Ground-state phase diagram of the hard-core lattice gas on the square lattice

The infinite square lattice consists of the integer points (x, y), with metric R² = x² + y². Each site has an occupation n = 0 or 1, and H = Σ V nᵢnⱼ − Σ μ nᵢ, counting each pair once, with couplings labelled by symmetry class. No two particles may form a pair of class 1 or 2.

class | R² | example | pairs per site
1 | 1 | (0,0) to (1,0) | 2
2 | 2 | (0,0) to (1,1) | 2
3 | 4 | (0,0) to (2,0) | 2
4 | 5 | (0,0) to (2,1) | 4

Bound the ground-state energy per site, E₀, for all real V₃, V₄ and μ.

With spatial averages θ = ⟨n⟩ and P = ⟨nᵢnⱼ⟩, the energy per site is E = −μθ + 2V₃P₃ + 4V₄P₄. An inequality that holds in every state of a small cluster can be averaged over all the cluster's symmetry images. That makes it a linear constraint on these moments in any configuration, periodic or not. Below, a, b, c, … are the values on a cluster's sites, in order, and brackets give the classes of their pairs.

On the right triangle a (0,0), b (2,0), c (0,1) [ac excluded; ab in class 3; bc in 4], the integer N = a−b+c has ⟨N⟩ = θ and ⟨N²⟩ = 3θ − 2P₃ − 2P₄, so N(N−1) ≥ 0 gives L₁ = θ − P₃ − P₄ ≥ 0.
On the triangle a (0,0), b (2,1), c (1,2) [bc excluded; ab, ac in 4], (b+c−a)(b+c−a−1) ≥ 0 gives L₂ = θ − 2P₄ ≥ 0.
On a (0,0), b (1,0), c (2,0), d (0,1), e (1,1), f (2,1) [ab, ad, ae, bc, bd, be, bf, ce, cf, de, ef excluded; ac, df in 3; af, cd in 4], N = a+b+c+d+e+f has ⟨N⟩ = 6θ and ⟨N²⟩ = 6θ + 4P₃ + 4P₄, so (N−1)(N−2) ≥ 0 gives L₃ = 1 − 6θ + 2P₃ + 2P₄ ≥ 0.
On a (0,0), b (1,0), c (2,0), d (0,1), e (1,1), f (2,1), g (1,2) [ab, ad, ae, bc, bd, be, bf, ce, cf, de, dg, ef, eg, fg excluded; ac, bg, df in 3; af, ag, cd, cg in 4], N = a+b+c+d+e+f+g has ⟨N⟩ = 7θ and ⟨N²⟩ = 7θ + 6P₃ + 8P₄, so (N−1)(N−2) ≥ 0 gives L₄ = 1 − 7θ + 3P₃ + 4P₄ ≥ 0.
On a (−1,0), b (0,0), c (1,0), d (2,0), e (−1,1), f (0,1), g (1,1), k (2,1), l (0,2), m (1,2), add these lines, whose means follow the arrows:
  −(b + c + e + f + g + k + l + m) → −8θ
  bl + cm + eg + fk → 4P₃
  al + bk + bm + ce + cl + dm + em + kl → 8P₄
  ek − ad → 0, in a further class 6, with R² = 9
Over 43 allowed states the least sum is −1, so L₅ = 1 − 8θ + 4P₃ + 8P₄ ≥ 0.

These, with the obvious P₃ ≥ 0 and P₄ ≥ 0, enclose a polytope with 6 vertices. As E is linear, its least value at a vertex bounds E₀ from below.

vertex | k with Lₖ = 0 | θ | P₃ | P₄ | E
I | 1, 2 | 0 | 0 | 0 | 0
II | 1, 3, 4, 5 | 1/4 | 1/4 | 0 | (2V₃ − μ)/4
III | 1, 2, 3 | 1/4 | 1/8 | 1/8 | (V₃ + 2V₄ − μ)/4
IV | 2, 3, 4 | 1/5 | 0 | 1/10 | (2V₄ − μ)/5
V | 4, 5 | 1/6 | 0 | 1/24 | (V₄ − μ)/6
VI | 5 | 1/8 | 0 | 0 | −μ/8

Periodic structures realize these:
I: the empty lattice.
II: particles only at (0,0), with periods (2,0), (0,2) (4-site 2×2 cell).
III: particles only where 2x + y ≡ 0 mod 4 (4-site cell).
IV: particles only where 2x − y ≡ 0 mod 5 (5-site √5×√5 cell).
V: particles only where 2x − y ≡ 0 mod 6 (6-site cell).
VI: particles only at (0,0), with periods (2,2), (2,−2) (8-site 2√2×2√2 cell).

As all 6 are realized, the bound is always exact. A realized vertex is a ground state wherever no adjacent vertex (in brackets) is lower:
I: 2V₃ ≥ μ (II), V₃ + 2V₄ ≥ μ (III), 2V₄ ≥ μ (IV), μ ≤ 0 (VI).
II: μ ≥ 2V₃ (I), 2V₄ ≥ V₃ (III), 8V₄ + μ ≥ 10V₃ (IV), 2V₄ + μ ≥ 6V₃ (V), μ ≥ 4V₃ (VI).
III: μ ≥ V₃ + 2V₄ (I), V₃ ≥ 2V₄ (II), μ ≥ 5V₃ + 2V₄ (IV).
IV: μ ≥ 2V₄ (I), 10V₃ ≥ 8V₄ + μ (II), 5V₃ + 2V₄ ≥ μ (III), μ ≥ 7V₄ (V).
V: 6V₃ ≥ 2V₄ + μ (II), 7V₄ ≥ μ (IV), μ ≥ 4V₄ (VI).
VI: μ ≥ 0 (I), 4V₃ ≥ μ (II), 4V₄ ≥ μ (V).

The last table starts from the box in which each moment has its own range, and admits the Lₖ by cluster size. It counts the region's vertices and those that a structure realizes. The searches whose results were kept took 0.1 s, with candidate clusters and inequalities already listed.

inequalities | vertices | realized | relative volume
none | 8 | 1 | 922
up to 3 sites | 5 | 1 | 115
up to 6 sites | 5 | 4 | 1.12
up to 7 sites | 5 | 4 | 1.03
up to 10 sites | 6 | 6 | 1.00